Bose–Hubbard model on the stacked honeycomb lattice at filling 1

Each site of the infinite stacked honeycomb lattice (honeycomb layers directly above one another) holds any number of bosons, n = b†b. A site has 3 in-plane bonds and 2 interlayer bonds.
H = −Σ_in-plane K_ij − ¼ Σ_interlayer K_ij + Σ u_i, with K_ij = b_i†b_j + h.c. and u = 4n(n − 1).
Bound e, the lowest energy per site at mean density ⟨n⟩ = 1.

Bounds and percentage ranges are rounded outwards (lower ends down, upper ends up). Gaps and other percentages come from the printed numbers.

Anderson's bound writes H as a sum of overlapping cluster Hamiltonians h, each at least its lowest level. Single bonds need no chemical potential here. Each h conserves N = Σ n, so small N can be diagonalized (levels at or near the minimum are rounded down, to certified floors). For the tail of large N, h is bounded by a sum of one-site floors, since ±K_ij ≤ n_i + n_j.
An in-plane bond has h = −K₁₂ + (2/7)(u₁ + u₂). On |1, 1⟩, |2, 0⟩ (symmetrized) it is [0, −2; −2, 16/7]. For N = 0…2 the lowest levels are 0, −1, −1.1607. For whole n the floor is (8/7)n² − (15/7)n ≥ n − 2 on each end, so h ≥ N − 4, which is at least −1 from N = 3 on.
An interlayer bond has 1/4 times the h of an in-plane bond.
So e ≥ 3/2 × (−1.1607) − 0.2902 ≥ −2.032.

For the star of bonds around a site, let h be 0.59u − 1.28n at the centre, plus the mean of 0.37u − 0.56n − 1.5K over its 3 in-plane neighbours, plus the mean of 0.04u − 0.03n − 0.25K over its 2 interlayer neighbours. For N = 0…9 the lowest levels are 0, −1.771, −2.467, −2.915, −3.148, −3.251, −3.2913, −3.258, −3.158, −2.993, and none is below −2.761 from there to N = 15. For whole n the floor is 2.36n² − 5.39n ≥ 0.6n − 3.63 on the centre, (37/75)n² − 1.18n ≥ 0.6n − 119/75 on each of 3 tips and 0.08n² − 0.22n ≥ 0.6n − 2.1 on each of 2 tips, so h ≥ 0.6N − 12.59, which is at least −2.99 from N = 16 on. The stars add up to H with u replaced by u − 1.87n, so e ≥ 1.87 − 3.2913 ≥ −1.422.

Trial states bound e from above. The best Gutzwiller product of one-site states that was found has probabilities P(0), P(1), … ≈ 0.181, 0.647, 0.163, 0.009, <0.001, … with |⟨b⟩| = 0.87. From its unrounded amplitudes, on-site energy 1.5183 and hopping −2.6416 give e ≤ −1.123. Products of clusters of 2 sites, holding 1/3 of the in-plane bonds, give −1.153. Those of 4 sites, holding 1/2 of the in-plane bonds, give −1.170.

In the table, a cluster's bonds first have equal weights within a class, each with its share of its ends. Then each u, n and bond gets its own weight. The chemical potential is optimized for every entry. Sectors up to the listed N are certified one by one, on symmetric states, which hold the lowest level by Perron–Frobenius. Gaps from the reweighted bounds to −1.170 are relative to T = 2.65, the size of the hopping energy in the cluster product.
clusters | sites | N ≤ | states in the largest sector | e ≥ (equal) | e ≥ (reweighted) | gap | seconds
bonds | 2, 2 | 24 | 13 | −2.032 | −2.032 | 33% | 0.1
4-rings | 4 | 8 | 45 | −1.743 | −1.743 | 22% | 0.03
stars | 6 | 17 | 3456 | −1.438 | −1.422 | 9.5% | 2
two 4-rings on one bond | 6, 6 | 11 | 1120 | −1.597 | −1.494 | 12% | 0.7

Once averaged over the lattice's symmetries, a state has the same ⟨n⟩, ⟨u⟩ and ⟨K⟩ throughout each class, and reweighting exploits that. The optimum of the equally weighted stars has these uncertified averages:
part | averages | its best share of the class's u or K
α: 1 site of degree 5 | ⟨n⟩ = 1.00, ⟨u⟩ = 1.40 | 0.59
β: 3 sites of degree 1 | ⟨n⟩ = 1.01, ⟨u⟩ = 1.21 | 0.37
γ: 2 sites of degree 1 | ⟨n⟩ = 0.99, ⟨u⟩ = 0.85 | 0.04
3 in-plane bonds α–β | ⟨K⟩ = 1.59 | 1.00
2 interlayer bonds α–γ | ⟨K⟩ = 1.31 | 1.00
After reweighting, ⟨u⟩ = 1.31 on sites, ⟨K⟩ = 1.59 on in-plane bonds and ⟨K⟩ = 1.43 on interlayer bonds. Leaving the weights of n or of u unoptimized gives −1.427 or −1.438. With all weights free, also making equivalent sites agree on every P(n) up to n = 4 adds nothing visible. At the reweighted optimum (−1.422) the 6-site cluster has N = 6, and P(n) ≈ 0.159, 0.687, 0.149, 0.005, <0.001, … on a site of degree 5, against 0.176, 0.655, 0.161, 0.008, <0.001, … in the cluster product. Thus −1.422 ≤ e ≤ −1.170, and the Gutzwiller bound is too high by 1.7% to 12% of T.

With the hopping scaled by s, using reweighted stars:
s | e ≥ | Gutzwiller e ≤ | its largest |⟨b⟩|
1/4 | −0.062 (limited by the tail) | 0.000 | 0
1/2 | −0.308 | −0.068 | 0.57
3/4 | −0.786 | −0.510 | 0.79
5/4 | −2.136 | −1.814 | 0.91
3/2 | −2.894 | −2.550 | 0.93
2 | −4.479 | −4.100 | 0.95
As e is concave in s, the true hopping energy at s = 1 is at least (−4.479 + 1.17)/1 = −3.309 and at most (−1.17 + 0.308)/0.5 = −1.724.